A ladder of bounds on the lowest ¹A₁, ³A₁ and ³E levels of HeH₃³⁺ (tall pyramid, R = 1.5 bohr)

Two electrons move in the continuum around fixed nuclei: H(1), H(2) and H(3) form an equilateral triangle of side R, and He is 3R/2 from each of them, where R = 1.5. In atomic units Ĥ = h₁ + h₂ + 1/r₁₂, with h = −∇²/2 − 2/r_He − 1/r_H(1) − 1/r_H(2) − 1/r_H(3). Energies omit the nuclear repulsion, 3·1/1.5 + 3·2/2.25 ≈ 4.667. The point group is C3v, with He at (0, 0, 1.25), H(1) at (0.87, 0, −0.83), H(2) at (−0.43, 0.75, −0.83) and H(3) at (−0.43, −0.75, −0.83). In each of the sectors ¹A₁ (totally symmetric), ³A₁ and ³E (transforming like x), the levels are E₀ ≤ E₁ ≤ …, with each multiplet counted once. Enclose E₀.

Bounds are rounded outwards (lower ones and ρ down, upper ones up). Percentage gaps come from the printed numbers.

The simplest bound unites the centres. With the hydrogen-like g_A = −∇²/2 − 5/r_A, h = (2/5)g_He + (1/5)g_H(1) + (1/5)g_H(2) + (1/5)g_H(3), so dropping the repulsion and filling each g's shells gives at least −25 for singlets (1s²) and −15.625 for triplets (1s 2s). The states of h below −0.66 are counted by the eigenvalues above 1 of its Birman–Schwinger kernel. Expanding that in 2024 Sturmians, with a bound on the rest, shows that eigenvalue number 28 is at most 0.962, so there are only 27: 10×a₁ + 8×e + a₂. Gaussian orbitals |i⟩ approximate those, and 4×a₁ + 2×e more allow for correlation. Bounds on their residuals prove h ≥ Σ eᵢ|i⟩⟨i| − 0.66(1 − P), where P projects on all 35. These are the main ones used below, with their radius about the centre of charge, their mean inverse distance from each kind of centre (which shows where they sit) and their e:

orbital | √⟨r²⟩ | ⟨1/r_He⟩ | ⟨1/r_H(1)⟩ | e
1a₁ | 1.36 | 1.73 | 0.55 | −3.420
2a₁ | 1.45 | 0.82 | 0.90 | −2.849
1e | 1.77 | 0.49 | 0.75 | −2.031
3a₁ | 2.15 | 0.61 | 0.58 | −1.557
4a₁ | 2.7 | 0.53 | 0.41 | −1.431
2e | 2.3 | 0.58 | 0.48 | −1.399
5a₁ | 3.2 | 0.47 | 0.38 | −1.208
3e | 2.7 | 0.38 | 0.44 | −1.181

¹A₁ has 14·15/2 (a₁⊗a₁) + 10·11/2 (e⊗e) + 1·2/2 (a₂⊗a₂) = 161 configurations. ³A₁ has 14·13/2 (a₁⊗a₁) + 10·9/2 (e⊗e) = 136 configurations. ³E has 14·10 (a₁⊗e) + 10·9/2 (e⊗e) + 10·1 (e⊗a₂) = 195 configurations. Without repulsion a configuration has its bare energy, the sum of its e. A state with an electron outside P is only known to lie above −3.420 − 0.66 = −4.080, a ceiling on every bound from these orbitals. Bazley's projection restores part of the repulsion: by Cauchy–Schwarz, 1/r₁₂ is at least the operator that is (Q r₁₂ Q)⁻¹ on a set Q of configurations and 0 elsewhere, so that replacement lowers every level.

Alone in Q, a configuration is lifted by 1/⟨r₁₂⟩, which is less than its true ⟨1/r₁₂⟩, while the others stay at their bare energies. The lowest few are:

sector | configuration | bare | ⟨r₁₂⟩ | bare + 1/⟨r₁₂⟩ | ⟨1/r₁₂⟩
¹A₁ | (1a₁)² | −3.420 − 3.420 = −6.840 | 1.338 | −6.09 | 1.05
¹A₁ | 1a₁ 2a₁ | −3.420 − 2.849 = −6.269 | 1.696 | −5.68 | 0.853
¹A₁ | (2a₁)² | −2.849 − 2.849 = −5.698 | 1.789 | −5.14 | 0.763
¹A₁ | 1a₁ 3a₁ | −3.420 − 1.557 = −4.977 | 2.422 | −4.56 | 0.620
³A₁ | 1a₁ 2a₁ | −3.420 − 2.849 = −6.269 | 2.276 | −5.83 | 0.489
³A₁ | 1a₁ 3a₁ | −3.420 − 1.557 = −4.977 | 2.519 | −4.58 | 0.492
³A₁ | 1a₁ 4a₁ | −3.420 − 1.431 = −4.851 | 2.699 | −4.48 | 0.428
³A₁ | 1a₁ 5a₁ | −3.420 − 1.208 = −4.628 | 3.112 | −4.31 | 0.392
³E | 1a₁ 1e | −3.420 − 2.031 = −5.451 | 2.326 | −5.02 | 0.488
³E | 2a₁ 1e | −2.849 − 2.031 = −4.880 | 2.205 | −4.43 | 0.521
³E | 1a₁ 2e | −3.420 − 1.399 = −4.819 | 2.366 | −4.40 | 0.505
³E | 1a₁ 3e | −3.420 − 1.181 = −4.601 | 2.940 | −4.26 | 0.389

With Q made of all configurations of the lowest orbitals (46 s in all), each sector's first two levels are bounded as follows:

orbitals | size of Q in ¹A₁ | E₀ ≥ | E₁ ≥ | size of Q in ³A₁ | E₀ ≥ | E₁ ≥ | size of Q in ³E | E₀ ≥ | E₁ ≥
1 | 1 | −6.269 | −6.093 | 0 | −6.269 | −4.977 | 0 | −5.451 | −4.880
2 | 3 | −6.102 | −5.554 | 1 | −5.830 | −4.977 | 0 | −5.451 | −4.880
4 | 4 | −6.097 | −5.552 | 1 | −5.830 | −4.977 | 2 | −5.021 | −4.819
5 | 7 | −6.092 | −5.533 | 3 | −5.817 | −4.851 | 3 | −5.020 | −4.819
8 | 13 | −6.081 | −5.522 | 7 | −5.814 | −4.628 | 9 | −5.011 | −4.601
13 | 25 | −6.077 | −5.514 | 16 | −5.811 | −4.569 | 26 | −5.004 | −4.427
18 | 51 | −6.074 | −5.505 | 38 | −5.808 | −4.558 | 50 | −5.003 | −4.425
27 | 92 | −6.072 | −5.502 | 73 | −5.807 | −4.557 | 116 | −5.001 | −4.422
31 | 124 | −6.063 | −5.486 | 102 | −5.802 | −4.547 | 153 | −4.998 | −4.419
35 | 161 | −6.052 | −5.453 | 136 | −5.798 | −4.544 | 195 | −4.996 | −4.415

For a normalized ψ of K symmetrized correlated Gaussians, λ = ⟨Ĥ⟩ is an upper bound and r = (Ĥ − λ)ψ is the residual. If λ < ρ ≤ E₁, then (Ĥ − E₀)(Ĥ − ρ) ≥ 0, which gives Temple's E₀ ≥ λ − ‖r‖²/(ρ − λ). Even with half its kinetic energy, h is certified to stay above −6. So with T the electrons' kinetic energy and any s > 0, Ĥ + c ≥ (T + s)/2 for c = 12 + s/2. Dividing the product by Ĥ + c discounts the residual's short wavelengths, and gives the weighted bound E₀ ≥ λ − μ(ρ + c)/(ρ − λ) for a certified μ ≥ 2⟨r|(T + s)⁻¹|r⟩. Both norms are rounded up far enough to cover the rounding of λ.

¹A₁ has ρ = −5.453, s = 2 and c = 13:

K | λ | ‖r‖² | μ | Temple's bound | weighted bound | seconds
2 | −5.855 | 5.13 | 0.267 | −18.7 | −10.868 | 0.2
4 | −5.962 | 4.22 | 0.117 | −14.26 | −7.697 | 0.5
8 | −6.006 | 2.85 | 0.0436 | −11.16 | −6.602 | 1
16 | −6.021 | 1.52 | 0.00857 | −8.70 | −6.135 | 2.7
32 | −6.0247 | 0.768 | 0.00124 | −7.37 | −6.0411 | 6.8
64 | −6.02517 | 0.280 | 0.000132 | −6.515 | −6.02692 | 20
128 | −6.025218 | 0.0905 | 1.51×10⁻⁵ | −6.184 | −6.025418 | 71

In the last row ρ − λ = 0.572218, so the weighted bound subtracts 1.51×10⁻⁵·7.547/0.572218 ≤ 0.000200.

³A₁ has ρ = −4.544, s = 2 and c = 13:

K | λ | ‖r‖² | μ | Temple's bound | weighted bound | seconds
2 | −5.676 | 5.50 | 0.219 | −10.54 | −7.312 | 0.2
4 | −5.763 | 3.82 | 0.0608 | −8.90 | −6.185 | 0.5
8 | −5.783 | 2.38 | 0.0169 | −7.71 | −5.899 | 1.0
16 | −5.7903 | 1.37 | 0.00360 | −6.89 | −5.8148 | 2.6
32 | −5.79168 | 0.407 | 0.000474 | −6.118 | −5.79490 | 6.4
64 | −5.791863 | 0.226 | 4.63×10⁻⁵ | −5.973 | −5.792177 | 21
128 | −5.7918788 | 0.0943 | 5.11×10⁻⁶ | −5.8675 | −5.7919135 | 76

In the last row ρ − λ = 1.2478788, so the weighted bound subtracts 5.11×10⁻⁶·8.456/1.2478788 ≤ 0.0000347.

³E has ρ = −4.415, s = 2 and c = 13:

K | λ | ‖r‖² | μ | Temple's bound | weighted bound | seconds
2 | −4.808 | 4.65 | 0.244 | −16.7 | −10.139 | 0.2
4 | −4.921 | 3.60 | 0.0972 | −12.04 | −6.571 | 0.5
8 | −4.966 | 2.08 | 0.0318 | −8.75 | −5.462 | 0.9
16 | −4.979 | 1.27 | 0.00796 | −7.24 | −5.101 | 2.4
32 | −4.9823 | 0.657 | 0.00151 | −6.15 | −5.0052 | 7.3
64 | −4.98284 | 0.219 | 0.000288 | −5.369 | −4.98720 | 21
128 | −4.982947 | 0.0981 | 5.08×10⁻⁵ | −5.156 | −4.983715 | 72

In the last row ρ − λ = 0.567947, so the weighted bound subtracts 5.08×10⁻⁵·8.585/0.567947 ≤ 0.000768.

Here are the lower bounds together. In brackets is each one's gap to the best upper bound, relative to the ionization energy (the ion's ground energy, from a separate trial function, less this level's upper bound: −3.419 + 6.025 = 2.606 for ¹A₁, −3.419 + 5.791 = 2.372 for ³A₁, −3.419 + 4.982 = 1.563 for ³E).

method | ¹A₁ | ³A₁ | ³E
united centres | −25 (728%) | −15.625 (415%) | −15.625 (681%)
bare | −6.840 (31%) | −6.269 (20%) | −5.451 (30%)
Bazley, one configuration | −6.269 (9.4%) | −5.830 (1.6%) | −5.022 (2.5%)
Bazley, 35 orbitals | −6.052 (1.0%) | −5.798 (0.26%) | −4.996 (0.84%)
Temple | −6.184 (6.1%) | −5.8675 (3.2%) | −5.156 (11%)
weighted | −6.025418 (0.0077%) | −5.7919135 (0.0015%) | −4.983715 (0.049%)
E₀ ∈ | [−6.025418, −6.025218] | [−5.7919135, −5.7918788] | [−4.983715, −4.982947]

³A₁ − ¹A₁ is in [0.2333045, 0.2335392], and the first row whose bound on ³A₁ proves that order is "Bazley, one configuration". ³E − ¹A₁ is in [1.041503, 1.042471], and the first row whose bound on ³E proves that order is "bare". Adding at least 4.666 for the centres puts ¹A₁ above −1.360, at least 1.487 above separated ground-state He + H⁺ + H⁺ + H⁺ (at most −(2 − 5/16)² ≤ −2.847, by a screened 1s² trial function). Adding at least 4.666 for the centres puts ³A₁ above −1.126, at least 1.374 above separated ground-state He⁺ + H + H⁺ + H⁺ (−2 − 1/2 = −2.5). The lowest triplet is ³A₁, as the same methods give ³E ≥ −4.983715 and at least −4.080 in every other sector. The last trial functions have these means, which are not bounds (Σ runs over the electrons, and equivalent centres are averaged):

state | kinetic energy | r₁₂ | 1/r₁₂ | Σ1/r_He | Σ1/r_H(1)
¹A₁ | 2.557 | 1.97 | 0.636 | 2.578 | 1.354
³A₁ | 3.083 | 2.39 | 0.462 | 2.510 | 1.439
³E | 2.813 | 2.52 | 0.446 | 2.214 | 1.271